4 bosons with inverse-square, Coulomb and linear forces in 3D

In the 3D continuum (ħ = 1), 4 bosons have H = Σ pᵢ²/2 + Σ (1/rᵢⱼ² − 1/rᵢⱼ + rᵢⱼ/2), with 6 pairs. Bound the lowest energy E at zero total momentum.

Final and intermediate bounds are rounded outwards (lower ones down, upper ones up), with their coefficients rounded in the safe direction. Gaps come from the printed numbers.

1. Hall and Post's identity. At zero total momentum Σ pᵢ² = Σ (pᵢ − pⱼ)²/4, so H is 1/2 of a sum over pairs of h = −∇² + 2/r² − 2/r + r.

2. A Coulomb envelope. Positive powers of r are convex in 1/r, so they lie above their tangents, and −∇² − g/r ≥ −g²/(2ℓ + 2)² at angular momentum ℓ. The term 2/r² acts as ℓ = 1.
Touching at r = 1.7, h ≥ −∇² + 2/r² + 3.4 − 4.89/r ≥ 3.4 − 4.89²/16 ≥ 1.9054.
So E ≥ 3·1.9054 ≥ 5.716.

3. Local energies. If φu > 0 and Q = r(h − ε)(φu)/φ ≥ 0, then h ≥ ε at that angular momentum, by Barta's inequality. The polynomial u is the series solution of Q = 0, cut off and rounded down.
ε = 1.99, φ = r·exp(−1.5r): Q = −ru″ − (4 − 3r)u′ + (4 − 4.24r + r²)u.
Then u = 1 + r gives Q ≥ 2.76r − 3.24r² + r³ ≥ 0, as 3.24² ≤ 4·2.76.
ε = 2.13, φ = r·exp(−1.9r): Q = −ru″ − (4 − 3.8r)u′ + (5.6 − 5.74r + r²)u.
Then u = 1 + 1.4r + 0.742r² gives Q ≥ 2.758r² − 2.860r³ + 0.742r⁴ ≥ 0, as 2.860² ≤ 4·2.758·0.742.
ε = 2.20, φ = r·exp(−2.4r): Q = −ru″ − (4 − 4.8r)u′ + (7.6 − 7.96r + r²)u.
Then u = 1 + 1.9r + 1.56r² + 0.706r³ + 0.179r⁴ gives Q ≥ 0.0024r³ + 0.7374r⁴ − 0.7189r⁵ + 0.179r⁶ ≥ 0, as 0.7189² ≤ 4·0.7374·0.179.
ε = 2.224, φ = r·exp(−2.8r): Q = −ru″ − (4 − 5.6r)u′ + (9.2 − 10.064r + r²)u.
Then u = 1 + 2.3r + 2.397r² + 1.486r³ + 0.6004r⁴ + 0.1603r⁵ + 0.02605r⁶ gives Q ≥ 0.006r + 0.0036r² + 0.001392r³ + 0.002536r⁴ + 0.0000344r⁵ + 0.10208r⁶ − 0.10187r⁷ + 0.02605r⁸ ≥ 0, as 0.10187² ≤ 4·0.10208·0.02605.
The first polynomial gives E ≥ 3·1.99 = 5.97, and the last E ≥ 3·2.224 = 6.672.

4. A trial state. With all 4 in exp(−r²/2), the relative motion has the oscillator energy 9/2, half of it kinetic, and Σ⟨1/rᵢⱼ²⟩ = 6, Σ⟨1/rᵢⱼ⟩ = 6·√(2/π) ≥ 4.7873 and Σ⟨rᵢⱼ⟩ = 6·2√(2/π) ≤ 9.5747.

5. The upper bound. Stretching that state by t gives ⟨H⟩ ≤ 33/(4t²) − 4.7873/t + 4.7874t. At t = 1.3, E ≤ 7.423.

Result: 6.672 ≤ E ≤ 7.423. Relative to the trial state's kinetic energy, (9/4)/1.3² ≈ 1.33, the gaps are 128% (Coulomb envelope), 109% (first polynomial) and 56.5% (last polynomial). The pair's numerical solution, which guided each ε, would give 6.714 (uncertified).

Second case. 4 bosons have H = Σ pᵢ²/2 + Σ (1/rᵢⱼ² − 4/rᵢⱼ + rᵢⱼ), with 6 pairs.

1. Hall and Post's identity. At zero total momentum Σ pᵢ² = Σ (pᵢ − pⱼ)²/4, so H is 1/2 of a sum over pairs of h = −∇² + 2/r² − 8/r + 2r.

2. A Coulomb envelope. The term 2/r² acts as ℓ = 1.
Touching at r = 0.8, h ≥ −∇² + 2/r² + 3.2 − 9.28/r ≥ 3.2 − 9.28²/16 = −2.1824.
So E ≥ 3(−2.1824) ≥ −6.548.

3. Local energies.
ε = −1.98, φ = r·exp(−2.8r): Q = −ru″ − (4 − 5.6r)u′ + (3.2 − 5.86r + 2r²)u.
Then u = 1 + 0.8r gives Q ≥ 1.18r − 2.69r² + 1.6r³ ≥ 0, as 2.69² ≤ 4·1.18·1.6.
ε = −1.87, φ = r·exp(−3.2r): Q = −ru″ − (4 − 6.4r)u′ + (4.8 − 8.37r + 2r²)u.
Then u = 1 + 1.2r + 0.507r² gives Q ≥ 0.8792r² − 1.844r³ + 1.014r⁴ ≥ 0, as 1.844² ≤ 4·0.8792·1.014.
ε = −1.82, φ = r·exp(−3.6r): Q = −ru″ − (4 − 7.2r)u′ + (6.4 − 11.14r + 2r²)u.
Then u = 1 + 1.6r + 1.062r² + 0.3480r³ gives Q ≥ 0.0016r² + 1.1133r³ − 1.7528r⁴ + 0.696r⁵ ≥ 0, as 1.7528² ≤ 4·1.1133·0.696.
ε = −1.806, φ = r·exp(−3.9r): Q = −ru″ − (4 − 7.8r)u′ + (7.6 − 13.404r + 2r²)u.
Then u = 1 + 1.9r + 1.585r² + 0.7391r³ + 0.1952r⁴ gives Q ≥ 0.006r + 0.0006r² + 0.00116r³ + 0.83686r⁴ − 1.1383r⁵ + 0.3904r⁶ ≥ 0, as 1.1383² ≤ 4·0.83686·0.3904.
The first polynomial gives E ≥ 3(−1.98) = −5.94, and the last E ≥ 3(−1.806) = −5.418.

4. A trial state. As in the last case.

5. The upper bound. Stretching that state by t gives ⟨H⟩ ≤ 33/(4t²) − 19.149/t + 9.5747t. At t = 0.69, E ≤ −3.817.

Result: −5.418 ≤ E ≤ −3.817. Relative to the trial state's kinetic energy, (9/4)/0.69² ≈ 4.73, the gaps are 57.7% (Coulomb envelope), 44.9% (first polynomial) and 33.8% (last polynomial). The pair's numerical solution would give −5.361 (uncertified).

Third case. 4 bosons have H = Σ pᵢ²/2 + Σ (1/rᵢⱼ² − 2/rᵢⱼ + 4rᵢⱼ), with 6 pairs.

1. Hall and Post's identity. At zero total momentum Σ pᵢ² = Σ (pᵢ − pⱼ)²/4, so H is 1/2 of a sum over pairs of h = −∇² + 2/r² − 4/r + 8r.

2. A Coulomb envelope. The term 2/r² acts as ℓ = 1.
Touching at r = 0.84, h ≥ −∇² + 2/r² + 13.44 − 9.6448/r ≥ 13.44 − 9.6448²/16 ≥ 7.626.
So E ≥ 3·7.626 ≥ 22.87.

3. Local energies.
ε = 7.9, φ = r·exp(−3r): Q = −ru″ − (4 − 6r)u′ + (8 − 16.9r + 8r²)u.
Then u = 1 + 2r gives Q ≥ 11.1r − 25.8r² + 16r³ ≥ 0, as 25.8² ≤ 4·11.1·16.
ε = 8.5, φ = r·exp(−3.7r): Q = −ru″ − (4 − 7.4r)u′ + (10.8 − 22.19r + 8r²)u.
Then u = 1 + 2.7r + 2.69r² gives Q ≥ 0.05r + 16.95r² − 38.10r³ + 21.52r⁴ ≥ 0, as 38.10² ≤ 4·16.95·21.52.
ε = 8.82, φ = r·exp(−4.8r): Q = −ru″ − (4 − 9.6r)u′ + (15.2 − 31.86r + 8r²)u.
Then u = 1 + 3.8r + 6.238r² + 5.639r³ + 2.849r⁴ gives Q ≥ 0.0172r² + 0.00132r³ + 22.951r⁴ − 45.658r⁵ + 22.792r⁶ ≥ 0, as 45.658² ≤ 4·22.951·22.792.
ε = 8.89, φ = r·exp(−5.6r): Q = −ru″ − (4 − 11.2r)u′ + (18.4 − 40.25r + 8r²)u.
Then u = 1 + 4.6r + 9.591r² + 11.89r³ + 9.608r⁴ + 5.134r⁵ + 1.673r⁶ gives Q ≥ 0.1428r² + 0.01825r³ + 0.0211r⁴ + 0.0256r⁵ + 13.429r⁶ − 26.267r⁷ + 13.384r⁸ ≥ 0, as 26.267² ≤ 4·13.429·13.384.
The first polynomial gives E ≥ 3·7.9 = 23.7, and the last E ≥ 3·8.89 = 26.67.

4. A trial state. As in the last case.

5. The upper bound. Stretching that state by t gives ⟨H⟩ ≤ 33/(4t²) − 9.5746/t + 38.299t. At t = 0.65, E ≤ 29.70.

Result: 26.67 ≤ E ≤ 29.70. Relative to the trial state's kinetic energy, (9/4)/0.65² ≈ 5.33, the gaps are 128% (Coulomb envelope), 113% (first polynomial) and 56.8% (last polynomial). The pair's numerical solution would give 26.86 (uncertified).